Weighted clusters for a compass-type model on the triangle-decorated kagome lattice, K = (−1, −1)

Spins 1/2 with Pauli matrices σ = (X, Y, Z) sit on the infinite kagome lattice with an extra site joined to both ends of every bond. Its 2D cell has nine sites (A1 to A3, B1 to B6), and A2(0,1) is A2 shifted by (0,1) cells. Each cell's 18 bonds form two symmetry classes:
class 1, K₁ = −1: x-bonds A1–A2, A1–A2(0,1), A1–A3, A1–A3(−1,1), A2–A3, A2–A3(−1,0) (original bonds, making a connected net)
class 2, K₂ = −1: y-bonds A1–B1, A1–B2, A2–B3, A2–B4, A3–B5, A3–B6; z-bonds A1–B4, A1–B5(−1,1), A2–B2(0,−1), A2–B6, A3–B1, A3–B3(1,0) (making a connected net)
H = Σ K σᵞᵢσᵞⱼ counts each bond once. Here γ is the bond's own axis. Bound the ground-state energy per site, e.

Bounds are rounded outwards (lower ones down, upper ones up). Gaps and percentages come from the printed numbers.

Let k₁, k₂ be the means of ⟨σᵞσᵞ⟩ over each class. Then e = −(2/3)k₁ − (4/3)k₂. A symmetry that permutes the bonds' axes permutes X, Y and Z with them, by a rotation that includes time reversal if the permutation is odd. A site's half of its bonds splits by axis into anticommuting sums, with norms (2, 1, 1) at A1 and (0.5, 0.5) at B1. Their squares add, so e ≥ −(1/3)√(2² + 1² + 1²) − (2/3)√(0.5² + 0.5²) ≥ −1.2880.

Any state bounds e from above. These repeat a unit along the given cell vectors, perhaps with commuting or disjoint gates on top, so that interval arithmetic can evaluate them on the infinite lattice.
optimized unit | repeated by | e ≤
nine unentangled spins | (1,0) (0,1) | −0.8333
nine spins with 18 commuting gates exp(−iθSᶻSᶻ), one a bond, in local axes | (1,0) (0,1) | −0.9114
one 9-site cluster | (1,0) (0,1) | −0.9216
one 9-site cluster joined by two 4-site gates | (1,0) (0,1) | −0.9273

For Anderson's cluster bound, spread one cell's total couplings, −6 for k₁ and −12 for k₂, over the matching terms in a cluster, to make an operator W. Averaged over its symmetry copies, ⟨W⟩ = 9e in the ground state, so e ≥ λ/9 for its lowest eigenvalue λ. The weights can be tuned, and other terms added with weights that cancel over equivalent places, since neither changes that average. These are six of 48 clusters tried with tuned weights, each the best trade-off of bound and simplicity in its size range, except IV, picked as a weaker contrast:
I, a class-1 triangle with two of its 15 neighbours: A1, A2, A3, B4, B6
II, a class-2 bond with five of its seven neighbours: A1, B1, A3, A2, B4, B2, B5(−1,1)
III, a class-2 bond with six of its seven neighbours and one further site: A1, B1, A3, A2, B4, B2, A2(0,1), A3(−1,1), B6
IV, a class-1 triangle with six of its 15 neighbours: A1, A2, A3, B2, B3, B5, B2(0,−1), B3(1,0), B5(−1,1)
V, a class-2 bond with its seven neighbours and two further sites: A1, B1, A3, A2, B4, B2, A2(0,1), A3(−1,1), B5(−1,1), B6, B3(1,0)
VI, a class-2 bond with its seven neighbours and three further sites: A1, B1, A3, A2, B4, B2, A2(0,1), A3(−1,1), B5(−1,1), B6, B3(1,0), A2(1,0)

The table has certified lower bounds on e, with the number of free weights in brackets. The gap is from a row's best bound to the best trial state's energy, relative to that energy's magnitude, 0.9273.
cluster | sites | bonds by class | equal weights | tuned weights | added pair terms | added four-site terms | gap | seconds
I | 5 | 3+4 | −1.0925 | −1.0672 (2) | −1.0672 (7) | −1.0576 (17) | 14% | 0.1
II | 7 | 3+6 | −1.1070 | −1.0431 (3) | −1.0431 (13) | −1.0389 (47) | 12% | 0.7
III | 9 | 6+8 | −1.0733 | −1.0073 (12) | −1.0070 (77) | not run | 8.6% | 2
IV | 9 | 3+6 | −1.0962 | none free | none free | none free | 18% | 0.1
V | 11 | 6+11 | −1.0438 | −0.9879 (15) | −0.9817 (123) | not run | 5.9% | 17
VI | 12 | 7+12 | −1.0361 | −0.9868 (17) | not run | not run | 6.4% | 8
On V, tuned weights close 48% of the gap from −1.0438 and added pair terms 5.3%. The 7 sites of II beat the 9 of IV by 0.0573.

Number the sites of V from 1 to 11. Each row's terms share its weight evenly.
for | terms | equal weight | mean in a ground state of that W | tuned weight
k₁ | 1–3 | −1 | 0.403 | −1.99
k₁ | 1–4 | −1 | 0.485 | −1.5
k₁ | 1–7 | −1 | 0.589 | −1.11
k₁ | 1–8 | −1 | 0.594 | −1.07
k₁ | 3–4 | −1 | 0.410 | −0.76
k₁ | 7–8 | −1 | 0.714 | 0.43
k₂ | 1–2 | −12/11 | 0.342 | −1.87
k₂ | 1–5 | −12/11 | 0.502 | −1.82
k₂ | 1–6 | −12/11 | 0.349 | −1.36
k₂ | 1–9 | −12/11 | 0.452 | −1.29
k₂ | 2–3 | −12/11 | 0.727 | −1.14
k₂ | 3–10 | −12/11 | 0.340 | −1.31
k₂ | 3–11 | −12/11 | 0.787 | −0.5
k₂ | 4–5 | −12/11 | 0.475 | −1.17
k₂ | 4–10 | −12/11 | 0.610 | −1.01
k₂ | 6–7 | −12/11 | 0.568 | −0.23
k₂ | 8–9 | −12/11 | 0.531 | −0.3
Equal weights let k₂ be 0.340 on 3–10 but 0.787 on the equivalent 3–11. Tuning gives these two terms the weights −1.3 and −0.50, and both means become 0.466 in a mixture of the tuned W's lowest states. With these rounded weights, interval Cholesky factorization proves W ≥ −8.8904, so e ≥ −0.9879.

That optimum still tells apart operators that the lattice makes equivalent. Added terms equalize the set below, the best of up to four tried, using two of the 108 further free weights.
added terms | mean beforehand | weight
Y₂Y₆ | 0.722 | −0.06
Z₂Z₁₁ | 0.557 | −0.39
Z₅Z₉ | 0.780 | 0.45
The 17 earlier weights are now −2.02, −1.69, −1.25, −1.27, −0.28, 0.51, −2.36, −2.08, −1.59, −1.76, −1.07, −0.98, −0.16, −0.86, −0.79, −0.17, −0.18. With this rounding, W ≥ −8.8373, so e ≥ −0.9820, a gain of 0.0059. The table's −0.9817 comes from a separate certificate, with all 123 free weights tuned to seven decimals.

The best lower bound is the table's entry for V with added pair terms, whose certificate isn't printed. So −0.9817 ≤ e ≤ −0.9273, which is 0.0940 to 0.1484 below the unentangled state's −0.8333.
uncertified mean | optimum of cluster V | best trial state | difference × coefficient in e
k₁ | 0.5455 | 0.6361 | −0.0604
k₂ | 0.4634 | 0.3775 | 0.1145
The last column adds up to 0.0541, which differs from cluster V's gap of 0.0544 owing to rounding.

Retuning cluster V, without added terms, at other values of K₂ gives these bounds, beside its uncertified means:
K₂ | e ≥ | k₁ | k₂
−1.75 | −1.5296 | 0.24 | 0.59
−1.5 | −1.3375 | 0.31 | 0.56
−1.25 | −1.1546 | 0.41 | 0.53
−0.75 | −0.8481 | 0.72 | 0.37
−0.5 | −0.7462 | 0.88 | 0.24
0 | −0.6667 | 1.00 | 0.00
Used as a trial state at another K₂, the original ground state has energy e + ((4/3)k₂)(K₂ + 1), which can't be below that row's bound. Since e ≤ −0.9273, K₂ = −0.5 gives k₂ ≥ (−0.7462 + 0.9273)/(2/3) ≥ 0.271 and K₂ = −1.75 gives k₂ ≤ (−1.5296 + 0.9273)/(−1) ≤ 0.603.